Bounds without integrals for a well between two plateaus

(a) A particle on the line has H = −d²/dx² + V with V = 4 tanh⁴x − tanh³x (ħ²/2m = 1). E₀ is its lowest energy. Enclose E₀ between the extremes of local energies.
(b) As in (a), with V = 8 tanh⁴x − tanh³x.
(c) As in (a), with V = 60 tanh⁴x − tanh³x.

Bounds are rounded outwards (lower ones down, upper ones up). Gaps and percentages come from the rounded numbers as printed.

(a) Put t = tanh x ∈ (−1, 1), so that t′ = 1 − t² and V = 4t⁴ − t³, which tends to 5 on the left and 3 on the right.

The positive function φ = exp(−∫W dx) has the local energy U = Hφ/φ = V + W′ − W². Barta's inequality gives E₀ ≥ inf U. If φ has finite energy, its energy is an average of U, so E₀ ≤ sup U too.

With W = bt³ + at, U = −b²t⁶ + (−2ab − 3b + 4)t⁴ − t³ + (−a² − a + 3b)t² + a, and inf U is largest near a = 0.855 and b = 0.610. For W = 7t³/12 + 5t/6,
  W′ = −7t⁴/4 + 11t²/12 + 5/6 and W² = 49t⁶/144 + 35t⁴/36 + 25t²/36
  U = −49t⁶/144 + 23t⁴/18 − t³ + 2t²/9 + 5/6
  U − 5/6 = −49t⁶/144 + 23t⁴/18 − t³ + 2t²/9 = t²(t − 1/2)²[(1 − t)(49t/144 + 49/72) + 1805/9024] + (961/6768)t²(t − 15/124)² ≥ 0
so E₀ ≥ 5/6 > 0.833.

The same form can make sup U small instead. For W = 3t³/4 + 5t/4,
  W′ = −9t⁴/4 + t² + 5/4 and W² = 9t⁶/16 + 15t⁴/8 + 25t²/16
  U = −9t⁶/16 − t⁴/8 − t³ − 9t²/16 + 5/4
  5/4 − U = 9t⁶/16 + t⁴/8 + t³ + 9t²/16 = t²(t + 2/3)²[(9/16)(t − 2/3)² + 5/8] + t²(t/6 + 25/144) ≥ 0
so E₀ ≤ 5/4 = 1.25. Here W runs from −2 to 2, so φ decays at both ends.

With W = kt³ + bt + a, U = −k²t⁶ + (−2bk − 3k + 4)t⁴ − (2ak + 1)t³ + (−b² − b + 3k)t² − 2abt + b − a², and inf U is largest near a = −0.107, b = 0.996 and k = 0.549. For W = 9t³/16 + t − 1/8,
  W′ = −27t⁴/16 + 11t²/16 + 1 and W² = 81t⁶/256 + 9t⁴/8 − 9t³/64 + t² − t/4 + 1/64
  U = −81t⁶/256 + 19t⁴/16 − 55t³/64 − 5t²/16 + t/4 + 63/64
  U − 9/10 = (t + 1/3)²[(1 − t)[(t − 3/4)²(81t/256 + 297/512) + (7405/24576 − 1165t/4096)] + 7/768] + (13t/3456 + 157/11520) ≥ 0
so E₀ ≥ 9/10 = 0.9.

The same form can make sup U small instead. For W = 3t³/4 + 9t/8 − 1/8,
  W′ = −9t⁴/4 + 9t²/8 + 9/8 and W² = 9t⁶/16 + 27t⁴/16 − 3t³/16 + 81t²/64 − 9t/32 + 1/64
  U = −9t⁶/16 + t⁴/16 − 13t³/16 − 9t²/64 + 9t/32 + 71/64
  47/40 − U = (t − 1/3)²[(t + 5/6)²[(9/16)(t − 1/2)² + 955/3424] + (27/107)(t + 467/432)²] + (95/864)(t + 1/15)² ≥ 0
so E₀ ≤ 47/40 = 1.175. Here W runs from −2 to 7/4, so φ decays at both ends.

So 0.900 ≤ E₀ ≤ 1.175, a gap of 27% of the zero-point energy (1.02). Numerically (uncertified) E₀ ≈ 1.0135. On the same scale the lower bounds 0.833 and 0.900 miss it by 18% and 11%, and the upper bounds 1.250 and 1.175 by 23% and 16%.

(b) Put t = tanh x ∈ (−1, 1), so that t′ = 1 − t² and V = 8t⁴ − t³, which tends to 9 on the left and 7 on the right.

With W = bt³ + at, U = −b²t⁶ + (−2ab − 3b + 8)t⁴ − t³ + (−a² − a + 3b)t² + a, and inf U is largest near a = 1.34 and b = 1.05. For W = t³ + 4t/3,
  W′ = −3t⁴ + 5t²/3 + 4/3 and W² = t⁶ + 8t⁴/3 + 16t²/9
  U = −t⁶ + 7t⁴/3 − t³ − t²/9 + 4/3
  U − 41/32 = −t⁶ + 7t⁴/3 − t³ − t²/9 + 5/96 = (t − 1/2)²[(t + 1/4)²[(1 − t)(t + 3/2) + 19/48] + (23/256 − t/12)] + 17t²/144 ≥ 0
so E₀ ≥ 41/32 > 1.281.

The same form can make sup U small instead. For W = 5t³/4 + 13t/8,
  W′ = −15t⁴/4 + 17t²/8 + 13/8 and W² = 25t⁶/16 + 65t⁴/16 + 169t²/64
  U = −25t⁶/16 + 3t⁴/16 − t³ − 33t²/64 + 13/8
  13/8 − U = 25t⁶/16 − 3t⁴/16 + t³ + 33t²/64 = t²(t + 3/5)²[(25/16)(t − 3/5)² + 1115/1296] + (25/324)t²(t − 21/100)² ≥ 0
so E₀ ≤ 13/8 = 1.625. Here W runs from −23/8 to 23/8, so φ decays at both ends.

With W = kt³ + bt + a, U = −k²t⁶ + (−2bk − 3k + 8)t⁴ − (2ak + 1)t³ + (−b² − b + 3k)t² − 2abt + b − a², and inf U is largest near a = −0.0562, b = 1.44 and k = 0.985. For W = 24t³/25 + 36t/25 − 3/50,
  W′ = −72t⁴/25 + 36t²/25 + 36/25 and W² = 576t⁶/625 + 1728t⁴/625 − 72t³/625 + 1296t²/625 − 108t/625 + 9/2500
  U = −576t⁶/625 + 1472t⁴/625 − 553t³/625 − 396t²/625 + 108t/625 + 3591/2500
  U − 2047/1500 = (t + 1/3)²[(t − 7/12)²[(1 − t)(576t/625 + 864/625) + 9717/25000] + (1323/25000)(t − 227/252)²] + 437t²/11250 ≥ 0
so E₀ ≥ 2047/1500 > 1.364.

The same form can make sup U small instead. For W = 6t³/5 + 3t/2 − 1/10,
  W′ = −18t⁴/5 + 21t²/10 + 3/2 and W² = 36t⁶/25 + 18t⁴/5 − 6t³/25 + 9t²/4 − 3t/10 + 1/100
  U = −36t⁶/25 + 4t⁴/5 − 19t³/25 − 3t²/20 + 3t/10 + 149/100
  47/30 − U = (t − 1/3)²[(36/25)(t² + t/3 − 1/3)² + (12/25)(t + 19/24)² + 1/528] + (8/495)(t − 5/4)² ≥ 0
so E₀ ≤ 47/30 < 1.567. Here W runs from −14/5 to 13/5, so φ decays at both ends.

So 1.364 ≤ E₀ ≤ 1.567, a gap of 14% of the zero-point energy (1.46). Numerically (uncertified) E₀ ≈ 1.4588. On the same scale the lower bounds 1.281 and 1.364 miss it by 12% and 6.5%, and the upper bounds 1.625 and 1.567 by 11% and 7.4%.

(c) Put t = tanh x ∈ (−1, 1), so that t′ = 1 − t² and V = 60t⁴ − t³, which tends to 61 on the left and 59 on the right.

With W = at, U = 60t⁴ − t³ − (a² + a)t² + a, and inf U is largest near a = 3.39. For W = 3t,
  W′ = 3 − 3t² and W² = 9t²
  U = 60t⁴ − t³ − 12t² + 3
  U − 41/18 = 60t⁴ − t³ − 12t² + 13/18 = (t − 1/3)²[60(t + 13/40)² + 13/80] + 5t²/6 ≥ 0
so E₀ ≥ 41/18 > 2.27.

With W = bt³ + at, U = −b²t⁶ + (−2ab − 3b + 60)t⁴ − t³ + (−a² − a + 3b)t² + a, and inf U is largest near a = 3.41 and b = 4.05. For W = 4t³ + 10t/3,
  W′ = −12t⁴ + 26t²/3 + 10/3 and W² = 16t⁶ + 80t⁴/3 + 100t²/9
  U = −16t⁶ + 64t⁴/3 − t³ − 22t²/9 + 10/3
  U − 129/40 = −16t⁶ + 64t⁴/3 − t³ − 22t²/9 + 13/120 = (t + 1/4)²[(t − 1/4)²[16(t + 1)(1 − t) + 112/1083] + (1166/361)(t − 236/583)²] + (17405/83952)(t − 72/295)² ≥ 0
so E₀ ≥ 129/40 > 3.22.

The same form can make sup U small instead. For W = 29t³/6 + 43t/12,
  W′ = −29t⁴/2 + 131t²/12 + 43/12 and W² = 841t⁶/36 + 1247t⁴/36 + 1849t²/144
  U = −841t⁶/36 + 391t⁴/36 − t³ − 277t²/144 + 43/12
  43/12 − U = 841t⁶/36 − 391t⁴/36 + t³ + 277t²/144 = t²(t + 1/2)²[(841/36)(t − 1/2)² + 59/72] + t²(13t/72 + 149/576) ≥ 0
so E₀ ≤ 43/12 < 3.59. Here W runs from −101/12 to 101/12, so φ decays at both ends.

So 3.22 ≤ E₀ ≤ 3.59, a gap of 11% of the zero-point energy. Numerically (uncertified) E₀ ≈ 3.471. On the same scale the lower bounds 2.27 and 3.22 miss it by 35% and 7.2%, and the upper by 3.4%.